Sums of squares for the gap of a 6-state chain with a matrix-product ground state

On an infinite chain with the states |0⟩, |1⟩, |2⟩, |3⟩, |4⟩, |5⟩, Ω has amplitudes ⋯A(s₁)A(s₂)⋯, where
A(0) = [[0,1,0], [0,0,1], [0,0,0]]
A(1) = [[1,0,0], [0,1,0], [0,0,2]]
A(2) = [[0,0,0], [1,0,0], [0,2,0]]
A(3) = [[0,0,0], [1,0,0], [0,−2,0]]
A(4) = [[1,0,0], [0,−1,0], [0,0,−1]]
A(5) = [[0,2,0], [0,0,−2], [0,0,0]]
In H = Σhᵢ, each h = P₁ + 3P₂ + 3P₃ + 3P₄ + P₅ acts on 2 adjacent sites. The P's project on the spans of these vectors:
P₁: |05⟩ + |50⟩; |05⟩ − |50⟩ − |55⟩; 2|00⟩ + |05⟩
P₂: |04⟩ + |10⟩; |15⟩ + |54⟩; |04⟩ − |10⟩ + |45⟩; |04⟩ + |15⟩ + |40⟩ − |51⟩; |04⟩ + |15⟩ − |40⟩ − |51⟩ − |54⟩; 2|01⟩ − |15⟩ − |45⟩ + |51⟩
P₃: |14⟩ − |41⟩; |03⟩ − |14⟩ + |30⟩; |02⟩ − |14⟩ − |30⟩ − |35⟩; |03⟩ − |14⟩ + |25⟩ − |30⟩; |03⟩ + |14⟩ − |30⟩ − |52⟩; |02⟩ + |14⟩ + |30⟩ + |35⟩ − |53⟩; 2|20⟩ − |35⟩; |02⟩ + |11⟩ − |20⟩ − 2|44⟩; 2|11⟩ − |20⟩ + |25⟩ + |30⟩ − |53⟩
P₄: |21⟩ − |34⟩; |21⟩ + |42⟩; |24⟩ − |31⟩; |24⟩ + |43⟩; |12⟩ + |13⟩ − |21⟩ − |24⟩; |12⟩ − |13⟩ + |31⟩ − |34⟩ + |42⟩ − |43⟩
P₅: |22⟩ − |23⟩; |22⟩ + |32⟩; |22⟩ + |33⟩
Bound the bulk gap Δ.

All bounds are rounded outwards (lower ones down, upper ones up). The percentage width comes from the printed bounds, as does the percentage after “at least”, which is rounded down.

The entries of A(s₁)A(s₂) give the 2-site states that occur in Ω:
(1,1): |02⟩ + |03⟩ + |11⟩ + |14⟩ + |41⟩ + |44⟩ + 2|52⟩ + 2|53⟩
(1,2): |01⟩ − |04⟩ + |10⟩ + 2|15⟩ + |40⟩ + 2|45⟩ + 2|51⟩ − 2|54⟩
(1,3): |00⟩ − 2|05⟩ + 2|50⟩ − 4|55⟩
(2,1): |12⟩ + |13⟩ + |21⟩ + |24⟩ + |31⟩ + |34⟩ − |42⟩ − |43⟩
(2,2): 2|02⟩ − 2|03⟩ + |11⟩ − |14⟩ + |20⟩ + 2|25⟩ + |30⟩ + 2|35⟩ − |41⟩ + |44⟩ − 4|52⟩ + 4|53⟩
(2,3): 2|01⟩ − |04⟩ + |10⟩ − 2|15⟩ − |40⟩ + 2|45⟩ − 4|51⟩ + 2|54⟩
(3,1): 2|22⟩ + 2|23⟩ − 2|32⟩ − 2|33⟩
(3,2): 4|12⟩ − 4|13⟩ + 2|21⟩ − 2|24⟩ − 2|31⟩ + 2|34⟩ − 2|42⟩ + 2|43⟩
(3,3): 4|11⟩ − 2|14⟩ + 2|20⟩ − 4|25⟩ − 2|30⟩ + 4|35⟩ − 2|41⟩ + |44⟩
They span 9 of 36 dimensions. Products of length 2 span all 3×3 matrices and 3 sites have exactly 9 zero-energy states. So on any longer stretch those differ only by their end indices, and Ω is the infinite chain's only one.

The transfer map E(X) = ΣA(s)XA(s)ᵀ is [[2,5,0], [2,2,5], [0,8,5]] on X₁₁,X₂₂,X₃₃, [[0,−3], [0,3]] on X₁₂,X₂₃ (likewise transposed) and 1 on X₁₃ (likewise transposed). From x²(x − 1)²(x − 3)²(x³ − 9x² − 26x + 110) = 0 its top eigenvalue is λ = 10.48, with left eigenvector L = diag(1, 4.240, 3.869) and right R = diag(1, 1.696, 2.476). The next in modulus is −4.063, so the correlation length is 1.06.

One site has density matrix [[0.065,0,0,0,0,−0.095], [0,0.250,0,0,−0.136,0], [0,0,0.164,−0.118,0,0], [0,0,−0.118,0.164,0,0], [0,−0.136,0,0,0.095,0], [−0.095,0,0,0,0,0.262]]. A single mode Σₓe^(ikx)(Oₓ − ⟨O⟩)Ω is orthogonal to Ω, so Δ is at most its energy f/S, where f and S are the Fourier sums over all x of ⟨O₀†HOₓ⟩ and of the connected Cₓ = ⟨O₀†Oₓ⟩. Cₓ and S come from unrounded values. The 9 best distinct bounds from the |s⟩⟨t|, with k the best multiple of π/2 or π/3 for each O:
O | ⟨O⟩ | C₀, C₁, C₂ | f | k | S | Δ ≤
|2⟩⟨0| | 0 | 0.0655, 0.00737, 0.000703 | 0.170 − 0.0182 cos k | 0 | 0.0818 | 1.86
|3⟩⟨1| | 0 | 0.250, 0.0291, 0.00981 | 0.764 − 0.142 cos k | 0 | 0.335 | 1.86
|3⟩⟨4| | 0 | 0.0954, 0.0113, 0.00596 | 0.286 − 0.0360 cos k | 0 | 0.135 | 1.86
|3⟩⟨5| | 0 | 0.262, 0.0295, 0.00281 | 0.685 − 0.0633 cos k | 0 | 0.327 | 1.91
|5⟩⟨0| | −0.0945 | 0.0565, −0.0140, 0.00719 | 0.168 − 0.00653 cos k | π | 0.107 | 1.64
|5⟩⟨1| | 0 | 0.250, 0.0465, 0.0152 | 0.618 − 0.160 cos k | 0 | 0.385 | 1.19
|5⟩⟨2| | 0 | 0.164, −0.0295, −0.00281 | 0.3367 − 0.1309 cos k | π/3 | 0.1376 | 1.98
|5⟩⟨3| | 0 | 0.164, 0.0295, 0.00281 | 0.337 − 0.0520 cos k | 0 | 0.229 | 1.25
|5⟩⟨4| | 0 | 0.0954, 0.0180, 0.00471 | 0.2249 − 0.03670 cos k | 0 | 0.1447 | 1.31
Optimizing a plane wave of one tensor B that replaces the A's on 1, 2 sites (45, 270 parameters, 0.2 s) gives Δ ≤ 0.582, 0.530 at k = 0.

Lower bounds. Let εₘ be the least nonzero level of m consecutive terms with open ends. Terms more than 1 apart commute, so their products are ≥ 0, and ‖h‖ ≤ 3. Squaring the block and adding its translates, as Knabe did, then gives Δ ≥ (mεₘ − 3)/(m − 1), which no length below makes positive. More flexibly, a semidefinite program makes Σᵢⱼhᵢhⱼ/(m − |i − j|) − γΣhᵢ/m + Y⊗1 − 1⊗Y ≥ 0 on the block, where Y acts on the excited states of m − 1 terms, within each class of strings that they connect. Over all translates Y cancels and only distant products are missing, so H² ≥ γH and Δ ≥ γ.
m | largest matrix | εₘ ≥ | unknowns in Y | γ | seconds
2 | 56 | 2/5 | 99 | fails (≈ −0.60) | 0.1
3 | 304 | 0.3790 | 4217 | 0.477 | 25

What mattered at m = 3. Each version of that inequality is limited by a worst block state (uncertified), whose products at distance 0, 1, … add up to about the best γ, in units of its energy. With Y = 0 it has 42, 51, 7% of its energy on successive terms, whereas Y forces equal shares.
version | % of its energy in the leading parts of h | products by distance | γ
Y = 0 | P₂: 58, P₃: 22, P₁: 17, P₄: 3 | 2.666, −3.026, 0.149 | none
no products beyond distance 1 | P₃: 70, P₄: 12, P₂: 11, P₅: 4, the rest: 3 | 2.871, −3.027 | none
full | P₁: 39, P₂: 34, P₃: 22, P₄: 5, the rest: <1 | 2.217, −1.889, 0.149 | 0.477
The best trial state puts 38, 37, 20, 5, ≈0% of its energy in P₁, P₂, P₃, P₄, P₅.

So 0.477 ≤ Δ ≤ 0.530, a width of 10% of the upper bound. The level ε₃ ≤ 0.3791, with 24, 57, 19% of its energy on successive terms, lies at least 20% below Δ: the ends put it inside the bulk gap. A ring of 5 sites has gap 0.528 (uncertified).